Ground-state bootstrap of a Kerr oscillator with four-photon driving

A bosonic mode a has, with no cut-off on the number of quanta,
  H = a†²a² − a†a − 0.1(a†⁴ + a⁴).
Bound its lowest eigenvalue E₀ on both sides.

Bounds, including derived ones, are rounded outwards (lower ones down, upper ones up). Widths, growth factors and percentages come from the printed numbers, and keep two significant digits.

H conserves a†a modulo 4. Means are taken in a ground state, averaged over all phase rotations that fix H and complex conjugation, so they are real. The equation of motion is
  [a, H] = −0.4a†³ + 2a†a² − a
For y(m, n) = ⟨a†ᵐaⁿ⟩, stationarity is the recursion
  0.4n y(m + 3, n − 1) + 2(m − n) y(m + 1, n + 1) − 0.4m y(m − 1, n + 3) + 0.6n(n − 1) y(m + 2, n − 2) + (m − n)(m + n − 2) y(m, n) − 0.6m(m − 1) y(m − 2, n + 2) + 0.4n(n − 2)(n − 1) y(m + 1, n − 3) − 0.4m(m − 2)(m − 1) y(m − 3, n + 1) + 0.1n(n − 3)(n − 2)(n − 1) y(m, n − 4) − 0.1m(m − 3)(m − 2)(m − 1) y(m − 4, n) = 0
Some of its first cases, as ⟨[O, H]⟩ = 0, are
  O = a⁴: 8⟨a†a⁵⟩ − 1.6⟨a†³a³⟩ + 8⟨a⁴⟩ − 7.2⟨a†²a²⟩ − 9.6⟨a†a⟩ − 2.4 = 0
  O = a†a⁵: 0.4⟨a⁸⟩ + 8⟨a†²a⁶⟩ − 2⟨a†⁴a⁴⟩ + 16⟨a†a⁵⟩ − 12⟨a†³a³⟩ − 24⟨a†²a²⟩ − 12⟨a†a⟩ = 0
No operator lowers the ground energy, so ⟨O†[H, O]⟩ ≥ 0:
  O = a: 0.4⟨a⁴⟩ − 2⟨a†²a²⟩ + ⟨a†a⟩ ≥ 0
  O = a†: −0.4⟨a⁴⟩ + 2⟨a†²a²⟩ + 3⟨a†a⟩ − 1 ≥ 0
  O = a†a: 1.6⟨a⁴⟩ ≥ 0
  O = a²: 0.8⟨a†a⁵⟩ − 4⟨a†³a³⟩ + 1.2⟨a⁴⟩ ≥ 0
  O = a†²: −0.8⟨a†a⁵⟩ + 4⟨a†³a³⟩ − 2.8⟨a⁴⟩ + 24⟨a†²a²⟩ + 24⟨a†a⟩ ≥ 0

A product of two consecutive integers is nonnegative, so it may be subtracted:
  H − 0.55(a†a − 1)(a†a − 2) − 0.00089(a†a − 2)(a†a − 3) = −0.1(a†⁴ + a⁴) + 0.44911a†²a² + 0.10356a†a − 1.10534
This equals −1.15712 + v†Gv, where the positive pivots of G's Gaussian elimination show that it is a sum of squares:
  v = (a², a†²), G = [0.42322, −0.1; −0.1, 0.02589], pivots ≈ 0.42, 0.0023
So E₀ ≥ −1.15712. With squares only, the optimum has ⟨(a†a − 1)(a†a − 2)⟩ = −0.24, which no whole number of quanta allows. Imposing (a†a − 1)(a†a − 2) ≥ 0 and (a†a − 2)(a†a − 3) ≥ 0, chosen near the mean number of quanta that diagonalization gives, closes 67% of its distance from the best upper bound found below.

By themselves, squares O†O with O above degree 2 add nothing, since their leading terms can't cancel. They count in the rows that impose both ⟨O†O⟩ ≥ 0 and ⟨O†[H, O]⟩ ≥ 0, which do not use the products. The table has the least and greatest ⟨H⟩ that the constraints allow, for all O up to a degree, from exactly checked semidefinite duals. The width between them is relative to 0.765, the best upper bound's gain over the best coherent state, whose energy is about −0.312.

constraints | free moments | lower | upper | width | seconds
squares only | 3 | −1.268 | none | — | 0.02
squares and such products | 3 | −1.140 | none | — | 0.02
both, degree 2 | 4 | −1.268 | −0.124 | 1.5 | 0.04
both, degree 3 | 6 | −1.1571 | −0.273 | 1.2 | 0.06
both, degree 4 | 7 | −1.0769447 | −0.450 | 0.82 | 0.08
both, degree 5 | 9 | −1.076943167 | −1.07627 | 8.8×10⁻⁴ | 0.1
both, degree 6 | 10 | −1.076943167 | −1.076943165 | 2.6×10⁻⁹ | 0.2

A trial state with 70 oscillator states gives E₀ ≤ −1.076943166. With constraints left out at degree 5, and a looser tolerance that alone can cost up to 8×10⁻⁹, each bound's distance from the opposite end of the best interval, [−1.076943167, −1.076943166], grows by the factor in brackets:

restriction | lower | upper
O above degree 2 only annihilates | −1.159 (×8.2×10⁷) | −0.124 (×1400)
O above degree 2 has at most one creation operator | −1.159 (×8.2×10⁷) | −0.124 (×1400)
⟨O†[H, O]⟩ ≥ 0 only to degree 4, stationarity kept | −1.076943170 (×4.0) | −1.032 (×67)
⟨O†O⟩ only to degree 4 | −1.076943179 (×13) | −1.07615 (×1.2)

With ⟨H⟩ at most the trial state's energy, the constraints bound other means, beside uncertified values.

mean of | certified at degree 5 | an optimum with squares only
a†a | [1.01994, 1.01995] | 1.42
a†²a² | [0.10093, 0.10094] | 0.60

The best coherent state, rounded to a = 0.8, gives E₀ ≤ −0.312. On the Fock states |1⟩, |5⟩,
  H = [−1, −0.2√30; −0.2√30, 15],
and the vector (1, 0.07) gives E₀ ≤ −1.0745. The ratio ⟨a†²a²⟩/⟨a†a⟩² is in [0.0970, 0.0971], so the number distribution is narrower than Poisson's.